Frustrating spins 1 and 5/2 on a three-bladed propeller of triangles

Sites 1, 2, 5, 6 have spin s = 5/2; sites 3, 4, 7 have spin s = 1. H = Σ J Sᵢ·Sⱼ over 9 bonds:
J = 2 on 1–3, 1–4, 1–7
J = 1 on 2–3, 4–5, 6–7
J = x on 1–2, 1–5, 1–6
As x rises from 0, bound the first point x* at which the ground state's total spin changes.

Bounds are rounded outwards (lower ones down, upper ones up), and the intercepts and slopes of the states' lines are rounded up. Percentages come from the printed bounds.

Write H = A + xB. For x ≤ 0, Lieb–Mattis applies to the sublattices {1,2,5,6} and {3,4,7}, of spins 4×5/2 = 10 and 3×1 = 3, so S = 7. Let E be the lowest energy with S = 7, and F that of the other 13 sectors. Certified diagonalization (0.6 s) gives, at x = 0:
S | multiplets | energy ≥ | slope ⟨B⟩ ≤
3 | 567 | −24.064 | 7.290
4 | 571 | −24.755 | 9.667
5 | 510 | −25.416 | 12.036
6 | 408 | −26.074 | 14.454
7 | 293 | −26.716 | 16.886
8 | 189 | −21.855 | 14.987
9 | 108 | −16.094 | 13.345
10 | 53 | −9.058 | 13.015
The 6 sectors left out have energy ≥ −23.367.

Split B into solvable pieces, with S(…) summing spins:
  S₁·S(2,5,6) ≥ −(5/2)×(15/2 + 1) = −21.25
So B ≥ −21.25. By Weyl, F ≥ −26.074 − 21.25x while E's state at x = 0 gives E ≤ −26.715 + 16.886x, so x* ≥ 0.641/38.136 ≥ 0.0168.

E and F are concave, so they lie above their chords and below their states' lines ⟨A⟩ + x⟨B⟩. The spin holds while one of E's lines is under F's chords, and has changed once one of F's lines is under E's chords. A coarse scan first finds the spin changed at x = 0.5, so start there.
x = 0.5: E ≥ −21.908 with line −17.35 − 9.113x, and F ≥ −22.349 (S = 6) with line −18.627 − 7.443x.
  −26.715 + 16.886x minus F's chord is −0.641 at 0 and 4.077 at 0.5, so x* ≥ 0.5×0.641/4.718 ≥ 0.067.
  −18.627 − 7.443x minus E's chord is 8.089 at 0 and −0.4405 at 0.5, so x* ≤ 0.5×8.089/8.5295 ≤ 0.48.
x = 0.3: E ≥ −22.141 with line −25.592 + 11.507x, and F ≥ −22.176 (S = 5) with line −24.543 + 7.895x.
  −26.715 + 16.886x minus F's chord is −0.641 at 0 and 0.5268 at 0.3, so x* ≥ 0.3×0.641/1.1678 ≥ 0.16.
  −24.543 + 7.895x minus E's chord is 2.173 at 0 and −0.0335 at 0.3, so x* ≤ 0.3×2.173/2.2065 ≤ 0.30.
x = 0.2: E ≥ −23.493 with line −26.475 + 14.913x, and F ≥ −23.318 (S = 6) with line −25.865 + 12.74x.
  [0, 0.2] is safe: at worst, at 0.2, −23.492 < −23.318.
  −26.475 + 14.913x minus F's chord is −0.1744 at 0.2 and 0.1749 at 0.3, so x* ≥ 0.2 + 0.1×0.1744/0.3493 ≥ 0.249.
  −24.543 + 7.895x minus E's chord is 0.529 at 0.2 and −0.0335 at 0.3, so x* ≤ 0.2 + 0.1×0.529/0.5625 ≤ 0.295.
x = 0.27: E ≥ −22.509 with line −26.008 + 12.961x, and F ≥ −22.477 (S = 6) with line −25.474 + 11.104x.
  [0.2, 0.27] is safe: at worst, at 0.27, −22.508 < −22.477.
  −26.008 + 12.961x minus F's chord is −0.03153 at 0.27 and 0.0563 at 0.3, so x* ≥ 0.27 + 0.03×0.03153/0.08783 ≥ 0.280.
  −24.543 + 7.895x minus E's chord is 0.09765 at 0.27 and −0.0335 at 0.3, so x* ≤ 0.27 + 0.03×0.09765/0.13115 ≤ 0.293.
x = 0.29: E ≥ −22.2581 with line −25.7532 + 12.0527x, and F ≥ −22.2614 (S = 6) with line −25.2649 + 10.3576x.
  −25.7532 + 12.0527x minus F's chord is −0.021971 at 0.27 and 0.003483 at 0.29, so x* ≥ 0.27 + 0.02×0.021971/0.025454 ≥ 0.2872.
  −25.2649 + 10.3576x minus E's chord is 0.040652 at 0.27 and −0.003096 at 0.29, so x* ≤ 0.27 + 0.02×0.040652/0.043748 ≤ 0.2886.
x = 0.288: E ≥ −22.2823 with line −25.7825 + 12.1539x, and F ≥ −22.2821 (S = 6) with line −25.2889 + 10.4404x.
  [0.27, 0.288] is safe: at worst, at 0.288, −22.28217 < −22.28210.
  −25.7825 + 12.1539x minus F's chord is −0.0000768 at 0.288 and 0.003531 at 0.29, so x* ≥ 0.288 + 0.002×0.0000768/0.0036078 ≥ 0.2880.
  −25.2889 + 10.4404x minus E's chord is 0.0002352 at 0.288 and −0.003084 at 0.29, so x* ≤ 0.288 + 0.002×0.0002352/0.0033192 ≤ 0.2882.

So 0.2880 ≤ x* ≤ 0.2882. The width is 0.069% of the lower end, and Weyl's bound reached 5.8% of that end. To first order in x, S = 6 would cross at (−26.074 + 26.716)/(16.886 − 14.454) ≈ 0.264. Classical spins start to cant near 0.267. Further diagonalization finds a ground state with S = 6 at x = 0.289 and 0.5; S = 8 at x = 1, 1.5, 2, 3, 5 and 10.